Handy–Bessis bounds for the well x⁸ + 2x⁷ + 0.1x⁴ − 6x³ + 8x

A particle on the whole line has H = p² + V, with V = x⁸ + 2x⁷ + 0.1x⁴ − 6x³ + 8x and ħ = 2m = 1. Bound the lowest level, E₀.

Bounds, including derived ones, are rounded outwards (lower ones down, upper ones up). Widths come from the printed numbers.

The lowest state has no node, so μₜ = ∫xᵗψ dx are the moments of a positive measure. For a test function h, (H − E)h = R with
  R = −h″ + (x⁸ + 2x⁷ + 0.1x⁴ − 6x³ + 8x − E)h.
At E = E₀, ∫Rψ dx = 0. Taking h = xᵗ gives
  μₜ₊₈ + 2μₜ₊₇ + 0.1μₜ₊₄ − 6μₜ₊₃ + 8μₜ₊₁ − Eμₜ − t(t − 1)μₜ₋₂ = 0
With μ₀ = 1, in terms of E, μ₁, μ₂, μ₃, μ₄, μ₅, μ₆ and μ₇,
  μ₈ = E − 8μ₁ + 6μ₃ − 0.1μ₄ − 2μ₇
  μ₉ = −2E + 16μ₁ + Eμ₁ − 8μ₂ − 12μ₃ + 6.2μ₄ − 0.1μ₅ + 4μ₇
  μ₁₀ = 2 + 4E − 32μ₁ − 2Eμ₁ + 16μ₂ + Eμ₂ + 16μ₃ − 12.4μ₄ + 6.2μ₅ − 0.1μ₆ − 8μ₇
  μ₁₁ = −4 − 8E + 70μ₁ + 4Eμ₁ − 32μ₂ − 2Eμ₂ − 32μ₃ + Eμ₃ + 16.8μ₄ − 12.4μ₅ + 6.2μ₆ + 15.9μ₇

Their Hankel matrix must be positive. For instance,
  μ₆μ₈ − μ₇² = Eμ₆ − 8μ₁μ₆ + 6μ₃μ₆ − 0.1μ₄μ₆ − 2μ₆μ₇ − μ₇² ≥ 0
Where that fails, some h has R > 0, which the integral above forbids at E₀. At E = −2.6,
  h = x⁴ + 3x³ − 2x + 5
  h″ = 12x² + 18x
  R = x¹² + 5x¹¹ + 6x¹⁰ − 2x⁹ + 1.1x⁸ + 4.3x⁷ − 18x⁶ + 7.8x⁵ + 39.1x⁴ − 22.2x³ − 28x² + 16.8x + 13
R is positive, with minimum 0.94 at x ≈ −0.676. As h > 0 too, the local energy E + R/h exceeds E, and E₀ > −2.6 (Barta).
At E = 1,
  h = x⁶ + 4x⁵ − 2x⁴ − 18x³ + 4x² + 26x − 9
  h″ = 30x⁴ + 80x³ − 24x² − 108x + 8
  R = x¹⁴ + 6x¹³ + 6x¹² − 22x¹¹ − 31.9x¹⁰ + 28.4x⁹ + 18.8x⁸ + 0.2x⁷ + 139.4x⁶ − 41.4x⁵ − 328.9x⁴ + 24x³ + 228x² + 10x + 1
R is positive, with minimum 0.89 at x ≈ −0.0220. Here h changes sign at x ≈ −1.82 and 0.359. Kept only where h < 0, so that hR < 0, the test function is a trial state of energy below E, so E₀ < 1.
The table has the best bounds found as more moments are used, each with an exactly checked h. Diagonalization guides the search for E. The interval's width is relative to the first excitation energy, E₁ − E₀ ≈ 5.01.

moments up to | matrix size | E₀ | width | seconds
x⁸ | 5 | ≥ −3.7 | — | 0.02
x¹⁰ | 6 | ≥ −3.7 | — | 0.03
x¹² | 7 | ≥ −2.1 | — | 0.04
x¹⁴ | 8 | [−2.0, 0.4] | 0.48 | 0.05
x¹⁶ | 9 | [−1.30, −0.2] | 0.22 | 0.07
x²⁰ | 11 | [−1.05, −0.82] | 0.046 | 0.1
x²⁴ | 13 | [−0.941, −0.9182] | 0.0046 | 0.2
x²⁸ | 15 | [−0.9244, −0.9212] | 6.4×10⁻⁴ | 0.2
x³² | 17 | [−0.92291, −0.92216] | 1.5×10⁻⁴ | 0.3
x⁴⁰ | 21 | [−0.922473, −0.9224612] | 2.4×10⁻⁶ | 0.6

Any positive factor may multiply both the measure and the test function, which changes the recursion. With moments up to x²⁰, and factors scaled to the diagonalized state's size:

factor | E₀ | width
exp(−0.16x²) | [−1.03, −0.875] | 0.031
exp(−0.4x²) | [−1.00, −0.900] | 0.020
exp(−x²) | [−0.937, −0.874] | 0.013
exp(−0.07x⁴) | [−0.99, −0.887] | 0.021
exp(−0.16x⁴) | [−0.956, −0.894] | 0.012
exp(−0.4x⁴) | [−1.04, −0.879] | 0.032

With the factor exp(−0.16x⁴),
  R = −h″ + 1.28x³h′ + (x⁸ + 2x⁷ − 0.4096x⁶ + 0.1x⁴ − 6x³ + 1.92x² + 8x − E)h
  μₜ₊₈ + 2μₜ₊₇ − 0.4096μₜ₊₆ + 0.1μₜ₊₄ − 6μₜ₊₃ + 0.64(2t + 3)μₜ₊₂ + 8μₜ₊₁ − Eμₜ − t(t − 1)μₜ₋₂ = 0
At E = −2,
  h = x⁴ + 3x³ − 5x + 5.4
  h′ = 4x³ + 9x² − 5
  h″ = 12x² + 18x
  R = x¹² + 5x¹¹ + 5.5904x¹⁰ − 6.2288x⁹ − 4.5x⁸ + 7.148x⁷ − 13.17184x⁶ + 24.78x⁵ + 56.54x⁴ − 42.4x³ − 41.632x² + 15.2x + 10.8
R is positive, with minimum 0.34 at x ≈ −0.562. Also h > 0, so E₀ > −2.
At E = 0.3,
  h = x⁶ + 5x⁵ − 30x³ + 64x − 36
  h′ = 6x⁵ + 25x⁴ − 90x² + 64
  h″ = 30x⁴ + 100x³ − 180x
  R = x¹⁴ + 7x¹³ + 9.5904x¹² − 32.048x¹¹ − 59.9x¹⁰ + 70.788x⁹ + 71.6x⁸ − 51.6144x⁷ + 234.4456x⁶ − 167.9x⁵ − 657.6x⁴ + 329.8x³ + 442.88x² − 127.2x + 10.8
R is positive, with minimum 0.44 at x ≈ −1.15. Here h changes sign at x ≈ −2.22 and 0.720, so E₀ < 0.3.

moments up to | E₀ with this factor | width | seconds
x⁸ | ≥ −2.9 | — | 0.02
x¹⁰ | [−2.9, 5.3] | 1.6 | 0.04
x¹² | [−1.8, 1.1] | 0.58 | 0.04
x¹⁴ | [−1.6, −0.08] | 0.30 | 0.04
x¹⁶ | [−1.16, −0.64] | 0.10 | 0.05
x²⁰ | [−0.956, −0.894] | 0.012 | 0.08
x²⁴ | [−0.928, −0.9210] | 0.0014 | 0.1
x²⁸ | [−0.92286, −0.92228] | 1.2×10⁻⁴ | 0.2
x³² | [−0.92252, −0.922433] | 1.7×10⁻⁵ | 0.3
x⁴⁰ | [−0.92246648, −0.9224654] | 2.2×10⁻⁷ | 0.6

E₀ is concave in the coefficient of x⁸ in V, with slope ⟨x⁸⟩. The same method gives E₀ ≥ −0.9495329 at 0.99 and E₀ ≥ −0.8971799 at 1.01. The chords to E₀ ≤ −0.9224654 at 1 put ⟨x⁸⟩ in [2.52, 2.71], and diagonalization gives 2.61.

Perturbation theory about the oscillator 4x², whose lowest state is exp(−x²), multiplies that state by 1 + h₁ + h₂ + …, with
  h₁ = (−87360x + 15351x² + 13440x³ − 7686x⁴ − 8064x⁵ − 3920x⁶ − 3840x⁷ − 1680x⁸)/53760
Its partial sums, of the terms as rounded, compare with the best bounds on E₀ as follows.

order | energy term | sum | (sum − nearer bound)/(E₁ − E₀)
0 and 1 | 1829/1280 ≈ 1.43 | 1.43 | 0.47
2 | ≈ −5.48 | −4.05 | −0.62
3 | ≈ 136.50 | 132.45 | 27

Let E* be the lowest level for V = x⁸ + 2x⁷ + 0.1x⁴ − 3x³ + 8x. With test functions exp(−0.16x⁴) h,
  R = −h″ + 1.28x³h′ + (x⁸ + 2x⁷ − 0.4096x⁶ + 0.1x⁴ − 3x³ + 1.92x² + 8x − E)h
  μₜ₊₈ + 2μₜ₊₇ − 0.4096μₜ₊₆ + 0.1μₜ₊₄ − 3μₜ₊₃ + 0.64(2t + 3)μₜ₊₂ + 8μₜ₊₁ − Eμₜ − t(t − 1)μₜ₋₂ = 0
  μ₈ = (1250E − 10000μ₁ − 2400μ₂ + 3750μ₃ − 125μ₄ + 512μ₆ − 2500μ₇)/1250
  μ₉ = (−2500E + 20000μ₁ + 1250Eμ₁ − 5200μ₂ − 11500μ₃ + 4000μ₄ − 125μ₅ − 1024μ₆ + 5512μ₇)/1250
At E = −6.6,
  h = x⁴ + 2.4
  h′ = 4x³
  h″ = 12x²
  R = x¹² + 2x¹¹ − 0.4096x¹⁰ + 2.5x⁸ + 1.8x⁷ + 6.05696x⁶ + 8x⁵ + 6.84x⁴ − 7.2x³ − 7.392x² + 19.2x + 15.84
R is positive, with minimum 0.49 at x ≈ −0.936. Also h > 0, so E* > −6.6.
At E = −3,
  h = x⁶ − 17x² + 30x − 10
  h′ = 6x⁵ − 34x + 30
  h″ = 30x⁴ − 34
  R = x¹⁴ + 2x¹³ − 0.4096x¹² − 16.9x¹⁰ − 7x⁹ + 66.5632x⁸ − 24.288x⁷ + 5.396x⁶ + 54x⁵ − 197.16x⁴ − 10x³ + 169.8x² + 10x + 4
R is positive, with minimum 3.6 at x ≈ −1.08. Here h changes sign at x ≈ −2.37 and 0.446, so E* < −3.
Moments up to x⁴⁰ put E* in [−5.057636, −5.057619], and E* − E₀ in [−4.1351706, −4.1351525].